Cutting a 15-site piece of the square lattice into fragments: lower bounds in the Hubbard model

The sites, with one orbital each, lie on a square grid:

         1   2   3
 4   5   6   7   8
 9  10      11  12  13
                14  15

The 19 nearest-neighbour bonds are 1–2–3, 4–5–6–7–8, 9–10, 11–12–13, 14–15, 1–6, 2–7, 3–8, 4–9, 5–10, 7–11, 8–12, 12–14 and 13–15. The Hamiltonian is H = −t Σ hᵢⱼ + U Σ nᵢ↑nᵢ↓, where hᵢⱼ = Σσ (c†ᵢσ cⱼσ + h.c.) hops along a bond. Here t = 1 and U = 4, so energies are in units of t.

We bound E₀, the lowest energy of this finite lattice model with 15 electrons, using interacting pieces of at most six sites.

Bounds are rounded outwards (lower ones down, upper ones up), unless marked “about”. Gaps and percentages come from the printed numbers.

From above, the best determinant found gives −8.152 and a matrix-product state of bond dimension 200 gives E₀ ≤ −9.287, with a hopping energy of −14.9. For a lower bound, put xᵢ = nᵢ − 1 and qᵢ = xᵢ²/2. Since Σxᵢ = 0, the on-site terms equal 4Σqᵢ. If H is cut into pieces, E₀ is at least the sum of their lowest eigenvalues, each taken over all electron numbers N and spins S (Anderson's bound).

Start with the squares with linking pieces. A linking piece is a bond that those rings miss, with its neighbours if that makes at most six. Each term is shared equally among those of the six pieces that contain it.

piece | how many | N, S | energy ≥
−h₁₂ − (1/2)(h₁₆ + h₂₇ + h₆₇) + 2(q₁ + q₂ + q₆) + q₇ | 1 | 4, 0 | −1.808
−(1/2)(h₁₆ + h₄₅ + h₅,₁₀ + h₆₇) − h₅₆ + 2(q₁ + q₄ + q₅ + q₆ + q₁₀) + q₇ | 1 | 6, 0 | −1.945
−(h₂₃ + h₃₈) − (1/2)(h₂₇ + h₇₈) + 2(q₂ + q₈) + 4q₃ + q₇ | 1 | 4, 0 | −1.870
−(1/2)(h₄₅ + h₅,₁₀) − (h₄₉ + h₉,₁₀) + 2(q₄ + q₅ + q₁₀) + 4q₉ | 1 | 4, 0 | −1.818
−(1/2)h₇₈ − (h₇,₁₁ + h₈,₁₂ + h₁₁,₁₂) + q₇ + 2(q₈ + q₁₂) + 4q₁₁ | 1 | 4, 0 | −2.510
−(h₁₂,₁₃ + h₁₂,₁₄ + h₁₃,₁₅ + h₁₄,₁₅) + 2q₁₂ + 4(q₁₃ + q₁₄ + q₁₅) | 1 | 4, 0 | −2.269

So E₀ ≥ −1.808 − 1.945 − 1.870 − 1.818 − 2.510 − 2.269 = −12.220. The pieces' ground states disagree: ⟨h₇₈⟩ is −0.08 in {7, 8, 11, 12} but 0.67 in {2, 3, 7, 8} (the symmetry-averaged trial state has 0.57), and ⟨q₅⟩ is 0.045 in {4, 5, 9, 10} but 0.157 in {1, 4, 5, 6, 7, 10} (the trial state has 0.106). Moving a little of a term to the piece where it contributes the higher energy raises the sum.

The next table tunes the shares, then adds a free-electron piece that spans the whole graph (its minimum is −Σ|one-electron levels|), and then lets overlapping pieces trade terms Sᵢ·Sⱼ, xᵢxⱼ and longer hops that cancel in the sum.

pieces | how many | sites in each | equal | tuned | free piece | trades | gap/hopping energy | seconds
bonds | 19 | 2 | −25.93 | −25.86 | −16.34 | −16.34 | 47% | 1.5
stars (a site and its neighbours) | 15 | 3–5 | −14.93 | −12.64 | −12.48 | −12.30 | 20% | 3.5
connected triples | 33 | 3 | −17.26 | −15.71 | −13.86 | −13.84 | 31% | 6.0
squares with linking pieces | 6 | 4–6 | −12.22 | −11.44 | −11.44 | −11.26 | 13% | 4.3
connected sets of four | 53 | 4 | −16.51 | −11.41 | −11.41 | −10.95 | 11% | 33
fused squares (joined in pairs where they share a bond) with linking pieces | 5 | 4–6 | −11.86 | −10.76 | −10.76 | −10.59 | 8.7% | 6.7

For the fused squares with linking pieces, the three steps remove 43%, 0% and 7% of the equal shares' gap. The connected sets of four end above the squares with linking pieces, although the latter have up to six sites. Without the free piece, the tuned bonds do worse than simply dropping U, which gives about −18.76.

Here is a whole certificate on the fused squares with linking pieces, with the shares from the column “tuned” rounded. A piece's slack is its mean in the trial state less its bound.

piece | copies | N, S | energy ≥ | slack
−h₁₂ − 0.6h₁₆ − 0.8(h₂₃ + h₂₇) − 0.3h₃₈ − 0.4h₆₇ − 0.1h₇₈ + 4q₁ + 4.3q₂ + 2.4q₃ + 0.4q₆ + 1.4q₇ − 0.2q₈ | 1 | 6, 0 | −2.171 | 0.270
−0.4(h₁₆ + h₄₅ + h₅,₁₀) − h₅₆ − 0.6h₆₇ + 0.3(q₄ + q₁₀) + 4.6q₅ + 3.6q₆ + 0.5q₇ | 1 | 6, 0 | −1.587 | 0.386
−0.2(h₂₃ + h₂₇) − 0.7h₃₈ − 0.9h₇₈ − (h₇,₁₁ + h₈,₁₂ + h₁₁,₁₂) − 0.3q₂ + 1.6q₃ + 2.1q₇ + 4.2q₈ + 4q₁₁ + 2.8q₁₂ | 1 | 5, 1/2 or 7, 1/2 | −2.824 | 0.464
−0.6(h₄₅ + h₅,₁₀) − (h₄₉ + h₉,₁₀) + 3.7(q₄ + q₁₀) − 0.6q₅ + 4q₉ | 1 | 4, 0 | −1.846 | 0.071
−(h₁₂,₁₃ + h₁₂,₁₄ + h₁₃,₁₅ + h₁₄,₁₅) + 1.2q₁₂ + 4(q₁₃ + q₁₄ + q₁₅) | 1 | 4, 0 | −2.351 | 0.300

So E₀ ≥ −2.171 − 1.587 − 2.824 − 1.846 − 2.351 = −10.779. The slacks add up to 1.491, which is this certificate's gap up to rounding, and 31% of that lies in the piece on {2, 3, 7, 8, 11, 12}. The best entry in the table of all the cuts gives −10.59 ≤ E₀ ≤ −9.287.